How much frustration a ferromagnet on the martini lattice with centred nonagons survives, J = (J₁, −1, −1, −0.25)

Spins 1/2 sit on the infinite martini lattice with centred nonagons. Its 2D cell has five sites (A, B, C1 to C3), and C1(−1,1) is C1 shifted by (−1,1) cells. Each cell's 15 bonds form four symmetry classes:
class 1, J₁ > 0: C1–C2, C1–C3, C2–C3 (making triangles)
class 2, J₂ = −1: B–C1(−1,1), B–C2(−1,0), B–C3 (making three-arm stars)
class 3, J₃ = −1: A–C1, A–C1(−1,0), A–C2(−1,0), A–C2(0,−1), A–C3, A–C3(0,−1) (spokes, making a connected net)
class 4, J₄ = −0.25: A–B, A–B(0,−1), A–B(1,−1) (spokes, making a connected net)
H = Σ J Sᵢ·Sⱼ counts each bond once, with ħ = 1. Bound J₁*, the largest J₁ at which the fully polarized state is a ground state.

Bounds are rounded outwards (lower ones down, upper ones up), and a tiny safety margin can shift even round values. Gaps come from the printed bounds.

Let p₁, p₂, p₃, p₄ average the singlet projector Π = 1/4 − S·S by class. A cell's energy exceeds the polarized state's by −3J₁p₁ + 3p₂ + 6p₃ + 0.75 p₄. Three spins obey aΠ₁₂ + bΠ₂₃ ≥ Π₁₃/(1/a + 1/b) for a, b > 0, like conductances in series. The path C1–A(1,0)–C2 spans a class-1 bond. Sharing each ferromagnetic coupling among that path's symmetry copies gives 1 to each of its two class-3 bonds. So J₁* ≥ 1/(2 × 1) = 1/2.

To test magnons of long wavelength, tilt the spins by small angles proportional to u = 0, −3, 5, 0, −5 on A, B, C1, C2, C3, growing by 3 and −3 per cell along the axes. A bond's Π is then proportional to (Δu)², and by class Σ(Δu)² is 2 × 5² + 10² = 150, 2 × 2² = 8, 2 × 2² + 2 × 3² + 2 × 5² = 76 and 2 × 3² = 18. So J₁* ≤ (8 + 76 + 0.25 × 18)/150 = 59/100 = 0.59.

A search for compact bound states of two, three or four magnons found none that beats one magnon.

Spread the coefficients of −3J₁p₁ + 3p₂ + 6p₃ + 0.75 p₄ over a cluster to make an operator W, perhaps with added terms whose weights cancel over equivalent places. If W ≥ 0, then summing its symmetry copies shows that no state lies below the polarized one, so J₁* ≥ J₁. Here are three of 46 clusters tried with tuned weights, each the best trade-off of bound and simplicity in its size range:
I, C1 with its five neighbours: C1, B(1,−1), A, A(1,0), C2, C3
II, C1 with its five neighbours and two further sites: C1, B(1,−1), A, A(1,0), C2, C3, C1(1,0), C1(−1,0)
III, a triangle with eight of its ten neighbours: A, C1, C3, C2, B(0,−1), B, B(1,−1), A(1,0), A(0,1), C2(−1,0), C2(0,−1)
The table has the best J₁ at which a search by Newton's method certified each, to 0.001, with the number of free weights in brackets.
cluster | sites | equal weights | tuned weights | added pair terms | added four-site terms | gap relative to 0.590 | seconds
I | 6 | 0.277 | 0.553 (2) | none free | 0.553 (3) | 6.3% | 0.3
II | 8 | 0.192 | 0.553 (3) | none free | 0.553 (4) | 6.3% | 0.6
III | 11 | 0.405 | 0.553 (7) | 0.587 (13) | 0.589 (76) | 0.17% | 4

At J₁ = 0.55, number the sites of I from 1 to 6 and share out these weights evenly:
Π, class 1, total −1.65: −1.64 over 1–5, 1–6; −0.01 over 5–6
Π, class 2, total 3: 3 over 1–2
Π, class 3, total 6: 2.68 over 1–3, 1–4; 3.32 over 3–6, 4–5
Π, class 4, total 0.75: 0.75 over 2–3, 2–4
Interval Cholesky factorization proves W ≥ 0.0014 outside the polarized multiplet, where it vanishes, so J₁* ≥ 0.55. The table's 0.553 comes from a separate certificate at that J₁, with the weights tuned to seven decimals.

The best lower bound is the table's entry for III with added four-site terms, whose certificate isn't printed. So 0.589 ≤ J₁* ≤ 0.590. The two sides are only 0.001 apart.